Be³⁺ in a spherical cavity with a screening cloud: local-energy bounds

In atomic units, H = −½∇² − 4/r + 1.125 − (3/128)r² acts in the 3D continuum region r < 4, with ψ = 0 at r = 4. The terms after the first two are the potential of a uniform cloud of charge −3 that fills the ball. Bound E, the lowest level with ℓ = 2, from both sides. Levels are counted within that sector.

Bounds, including intermediate ones, are rounded outwards (lower ones down, upper ones up). Gaps and shortfalls come from the printed numbers.

The terms 1.125 − (3/128)r² are at least 0.75. Removing the wall at r = 4 lowers every level, to the Coulomb level n = 2 + 1 = 3, so E ≥ −4²/(2·3²) + 0.75 ≥ −0.1389. A share 0.93 of the kinetic energy holds −4/r above its level n = 3, −(8/9)/0.93. The other 0.07 sees the empty cavity, whose lowest level exceeds 1.038, so E ≥ 0.07·1.038 − (8/9)/0.93 + 0.75 ≥ −0.1332. The tangent 4/r ≤ 3/r² + 4/3 turns the empty cavity's Bessel order 5/2 into 1/2. That function's first positive zero exceeds 3.141, so E ≥ 3.141²/32 − 4/3 + 0.75 ≥ −0.2751.

Put r = 4x and write the radial function as r² f(x). On 0 < x < 1,
  Hf = [−x f″ − 6f′ − (32 − 36x + 12x³)f]/(32x).
The boundary condition is f(1) = 0. If f > 0 inside, E lies between the extremes of the local energy e = Hf/f (Barta). For e to stay finite, f needs f′(0) = −(16/3)f(0) (the cusp) and f″(1) = −6f′(1).

For f = a₀ + a₁x + a₂x² + a₃x³ that means 16a₀ + 3a₁ = 0, a₀ + a₁ + a₂ + a₃ = 0 and 3a₁ + 7a₂ + 12a₃ = 0, so f = 15 − 80x + 108x² − 43x³ = (1 − x)(15 − 65x + 43x²). It has a zero between 0 and 1/2, since f(1/2) = −27/8, and gives no bound.

Degree 8 allows:
  f = (1 − x)(36 − 156x + 354x² − 523x³ + 521x⁴ − 337x⁵ + 127x⁶ − 21x⁷) = 36 − 192x + 510x² − 877x³ + 1044x⁴ − 858x⁵ + 464x⁶ − 148x⁷ + 21x⁸,
  f′ = −192 + 1020x − 2631x² + 4176x³ − 4290x⁴ + 2784x⁵ − 1036x⁶ + 168x⁷,
  f″ = 1020 − 5262x + 12528x² − 17160x³ + 13920x⁴ − 6216x⁵ + 1176x⁶,
  32x·Hf = 300x − 2184x² + 8408x³ − 19776x⁴ + 28296x⁵ − 22780x⁶ + 6728x⁷ + 4296x⁸ − 4812x⁹ + 1776x¹⁰ − 252x¹¹,
  e = (75 − 471x + 1631x² − 3313x³ + 3761x⁴ − 1934x⁵ − 252x⁶ + 822x⁷ − 381x⁸ + 63x⁹)/(288 − 1248x + 2832x² − 4184x³ + 4168x⁴ − 2696x⁵ + 1016x⁶ − 168x⁷).
Expand both polynomials in x^j(1 − x)^(9 − j):
j | numerator | denominator | ratio
0 | 75 | 288 | 0.260
1 | 204 | 1344 | 0.152
2 | 563 | 3216 | 0.175
3 | 1216 | 4888 | 0.249
4 | 1208 | 4936 | 0.245
5 | 741 | 3432 | 0.216
6 | 371 | 1656 | 0.224
7 | 140 | 520 | 0.269
8 | 22 | 96 | 0.229
9 | 1 | 8 | 0.125
The denominators are positive, so f has no other zero and e is a weighted mean of the ratios. Rows 9 and 7, rounded outwards, prove 0.125 ≤ E ≤ 0.270.

Degree 9 does better:
  f = (1 − x)(75 − 325x + 742x² − 1146x³ + 1285x⁴ − 1041x⁵ + 575x⁶ − 192x⁷ + 29x⁸) = 75 − 400x + 1067x² − 1888x³ + 2431x⁴ − 2326x⁵ + 1616x⁶ − 767x⁷ + 221x⁸ − 29x⁹,
  f′ = −400 + 2134x − 5664x² + 9724x³ − 11630x⁴ + 9696x⁵ − 5369x⁶ + 1768x⁷ − 261x⁸,
  f″ = 2134 − 11328x + 29172x² − 46520x³ + 48480x⁴ − 32214x⁵ + 12376x⁶ − 2088x⁷,
  32x·Hf = 562x − 3232x² + 10412x³ − 24660x⁴ + 42488x⁵ − 48364x⁶ + 30564x⁷ − 3118x⁸ − 10508x⁹ + 8160x¹⁰ − 2652x¹¹ + 348x¹²,
  e = (281 − 1335x + 3871x² − 8459x³ + 12785x⁴ − 11397x⁵ + 3885x⁶ + 2326x⁷ − 2928x⁸ + 1152x⁹ − 174x¹⁰)/(1200 − 5200x + 11872x² − 18336x³ + 20560x⁴ − 16656x⁵ + 9200x⁶ − 3072x⁷ + 464x⁸).
Expand both polynomials in x^j(1 − x)^(10 − j):
j | numerator | denominator | ratio
0 | 281 | 1200 | 0.2342
1 | 1475 | 6800 | 0.2169
2 | 4501 | 19072 | 0.2360
3 | 8169 | 33440 | 0.2443
4 | 8830 | 39824 | 0.2217
5 | 7052 | 33680 | 0.2094
6 | 4380 | 20400 | 0.2147
7 | 1887 | 8640 | 0.2184
8 | 499 | 2448 | 0.2038
9 | 89 | 416 | 0.2139
10 | 7 | 32 | 0.2188
Rows 8 and 3 prove 0.2038 ≤ E ≤ 0.2443. Subdivision sharpens that to 0.2123 ≤ E ≤ 0.2342, with e least near x = 0.84.

The next level in the sector is Δ ≈ 1.19 higher. Polynomials fitted to flatten e about a numerical solution's energy, checked exactly, give:
degree | lower | upper | gap/Δ | seconds
5 | −0.3 | 0.9 | 1.0 | 0.01
7 | 0.178 | 0.267 | 0.075 | 0.009
9 | 0.2207 | 0.2228 | 0.0018 | 0.01
11 | 0.221732 | 0.221748 | 1.3e-5 | 0.02
14 | 0.221739611 | 0.221739662 | 4.3e-8 | 0.03

At E ≈ 0.2217 the eigenfunction's series begins 1 − 5.33x + 14.3x² − 25.4x³ + 33.7x⁴ − 35.0x⁵, and f/75 begins 1 − 5.33x + 14.2x² − 25.2x³ + 32.4x⁴ − 31.0x⁵. The printed f of degree 9 has ⟨r⟩ ≈ 2.163, against 2.170 for the eigenfunction (both uncertified). Its bounds are 0.018 Δ apart, while its mean energy is only 2.5e-5 Δ above E (from unrounded values). The comparison bounds fall short of the best upper bound by 0.30 Δ (free atom), 0.30 Δ (shared kinetic energy) and 0.42 Δ (inverse-square tangent).

Local-energy bounds on the same level with ∂ψ/∂r = −σψ at r = 4:
σ | lower | upper
0 | −0.0898 | −0.0897
0.2 | −0.0290 | −0.0289
2 | 0.1443 | 0.1444
∞ (ψ = 0) | 0.2217 | 0.2218
The level crosses zero between σ = 0.2 and 2.